The fourth Pᵉ level of three bosons on a centre of charge 4, by projecting the repulsion

Three identical spinless bosons of unit mass and charge −1 move around a fixed charge Z = 4. In the continuum and in atomic units, H = Σᵢ(pᵢ²/2 − 4/rᵢ) + Σᵢ<ⱼ 1/rᵢⱼ. The sector Pᵉ has L = 1 and even parity, with multiplets at E₁ ≤ E₂ ≤ …. Enclose E₄.

Bounds and ranges are rounded outwards (lower ends down, upper ends up), with levels without repulsion and the blocks' levels rounded down. The shares kept and each step's gap come from the printed numbers.

Without repulsion the orbitals lie at −8/n², and Pᵉ begins with 1s2p3p at −10.8889; 1s2p4p at −10.5; 1s2p5p at −10.32; 1s2p6p at −10.2223; 1s2p7p at −10.1633. So E₄ ≥ −10.2223. As Z → ∞ the fourth level becomes 1s2p6p. The hydrogenic Slater integrals of 1s2p6p, in units of Z, are F⁰ = 59/243, G¹ = 112/2187 for 1s2p; F⁰ = 0.02748, G¹ = 0.001599 for 1s6p; F⁰ = 0.02576, F² = 0.002683, G⁰ = 7.900×10⁻⁴, G² = 0.001062 for 2p6p.

For a projector P on pair functions, Cauchy–Schwarz gives 1/r₁₂ ≥ P(P r₁₂ P)⁻¹P (Bazley). With a single function this replaces ⟨1/r₁₂⟩ by 1/⟨r₁₂⟩. At Z = 4 the three pairs of 1s2p6p Pᵉ are:
pair | number | ⟨1/r₁₂⟩ | ⟨r₁₂⟩ | share kept
1s2p P° | 1 | F⁰ + G¹/3 = 1.039 | 1.277 | 75%
1s6p P° | 1 | F⁰ + G¹/3 = 0.1121 | 13.26 | 67%
2p6p Pᵉ | 1 | F⁰ − F²/5 − G⁰ + G²/5 = 0.09858 | 13.33 | 76%
Summed over pairs, that keeps 0.934 of a repulsion of 1.25.

Let P cover all pairs from 1s, 2p–6p, so that a boson outside this set feels no repulsion. Lower all omitted orbitals of each l to the first of them, written for instance ≥3d (Fox). This comparison Hamiltonian splits into blocks. The inner block, with all three in the set, has ten states, starting at −9.4789, −9.3385, −9.2754 and −9.0926. The others have infinitely degenerate levels. Here are the lowest few, one for each symmetry of the core, which is named by its largest component:
1s + ≥3d, ≥3d: −8.0000 − 8/9 − 8/9 ≥ −9.7778
1s2p P° + ≥7p: −9.1883 − 8/49 ≥ −9.3516
The first undercuts −9.0926, so E₄ ≥ −9.7778.

Next we add hydrogenic shells or compact orbitals r^(l+j) exp(−3.2r), j = 0, 1, …, whose one-boson levels are also replaced by lower bounds. Compact (1,1) means one s and one p in all. At each step E₄ lies above the lesser of the two block columns, and below full CI in the same orbitals, all verified in interval arithmetic. Gaps are relative to 1.0511, the best CI energy's rise above −10.2223, and times leave out the integrals and the other moves.
step | added | states | inner block's fourth level | lowest other block | CI | gap | seconds | other moves tried, and their gaps
1 | 1s, 2p–6p | 10 | −9.0926 | 1s + ≥3d, ≥3d at −9.7778 | −8.6682 | 106% | 0.08 | –
2 | 7p–8p, 3d | 70 | −9.2470 | P° + ≥9p at −9.2838 | −9.1455 | 13% | 0.04 | –
3 | compact (1,1) | 120 | −9.2146 | P° + ≥9p at −9.2517 | −9.1627 | 8.5% | 0.03 | 9p–10p: 9.8%
4 | 9p–10p | 190 | −9.2145 | P° + ≥11p at −9.2187 | −9.1639 | 5.2% | 0.05 | compact (2,2,1): 5.2%
5 | compact (2,2,1) | 412 | −9.1863 | P° + ≥11p at −9.1912 | −9.1699 | 2.0% | 0.1 | 11p: 4.8%
6 | compact (3,3,2,1) | 792 | −9.1816 | P° + ≥11p at −9.1867 | −9.1707 | 1.5% | 0.2 | 11p: 1.6%
7 | 11p | 921 | −9.1816 | P° + ≥12p at −9.1761 | −9.1707 | 1.0% | 0.3 | compact (5,4,3,2): 1.2%
8 | compact (5,4,3,2) | 1640 | −9.1789 | P° + ≥12p at −9.1735 | −9.1709 | 0.76% | 0.4 | 12p: 1.0%; 4d: 1.0%
9 | compact (7,6,5,4,3) | 4317 | −9.1762 | P° + ≥12p at −9.1709 | −9.1711 | 0.49% | 0.7 | 12p: 0.76%; 4d: 0.74%
10 | 4d | 4879 | −9.1761 | P° + ≥12p at −9.1709 | −9.1712 | 0.47% | 1.3 | 12p: 0.49%
Step 2 moves the limiting block's ≥3d to ≥4d for two bosons, worth 8(1/9 − 1/16 + 1/9 − 1/16) = 0.778, and the bound, now set by P° + ≥9p, gains 0.4940. Step 4 moves the limiting block's ≥9p to ≥11p, worth 8(1/81 − 1/121) = 0.0326, and the bound, now set by P° + ≥11p, gains 0.0330. Thus −9.1761 ≤ E₄ ≤ −9.1712, from step 10.

These diagnostics are uncertified, and use unrounded values. The last CI state's repulsion of 0.858 comes mainly from the pair symmetries below. The fourth column is the share that the projection misses in each step's own CI state. The last is how far the fourth inner level, whichever state that then is, falls if this symmetry's repulsion is dropped.
symmetry | pairs | repulsion | missed at steps 1–10 | fall
P° | 2.00 | 0.804 | 25%, 9.5%, 4.1%, 4.1%, 1.7%, 1.2%, 1.2%, 0.88%, 0.56%, 0.56% | 0.957
Pᵉ | 1.00 | 0.0538 | 17%, 0.99%, 0.94%, 0.83%, 0.52%, 0.42%, 0.42%, 0.37%, 0.26%, 0.15% | 0.0639
In all 0.0046 is missed, 98% of it in P° pairs, against a last gap of 0.0049. Traces aside, the CI state (in brackets, the inner block's) has 1.000 (1.000) s and 2.000 (2.000) p bosons, and in unscreened orbitals it includes 44% (43%) 1s2p8p, 29% (30%) 1s2p7p, 8.8% (8.7%) 1s2p6p and 4.4% (4.2%) 1s3p8p.

A core with L = 0 and even parity can't couple with a free boson to Pᵉ. The Pᵉ continuum starts at the lowest P° level of two bosons, which a separate calculation puts in [−9.1108, −9.1107]. So E₄ is bound by 0.0604 to 0.0654. Step 10's other eigenvalues put E₁ in [−9.3906, −9.3849], E₂ in [−9.2598, −9.2545] and E₃ in [−9.2047, −9.1996]. With the inner block's next level in place of its fourth, the lower bound on E₅ first clears −9.1712 at step 9, with −9.1709, which proves E₅ − E₄ ≥ 0.0003.

Beyond first order, Δ = E₄ + (23/36)Z² − 0.31253Z lies in [−0.2040, −0.1990]. Projection and CI at other charges give:
Z = 6 (1s, 2p–8p, 3d–4d + 25 compact): E₄ in [−21.338, −21.326], Δ in [−0.214, −0.201]
Z = 10 (1s, 2p–9p, 3d + 25 compact): E₄ in [−60.994, −60.965], Δ in [−0.231, −0.201]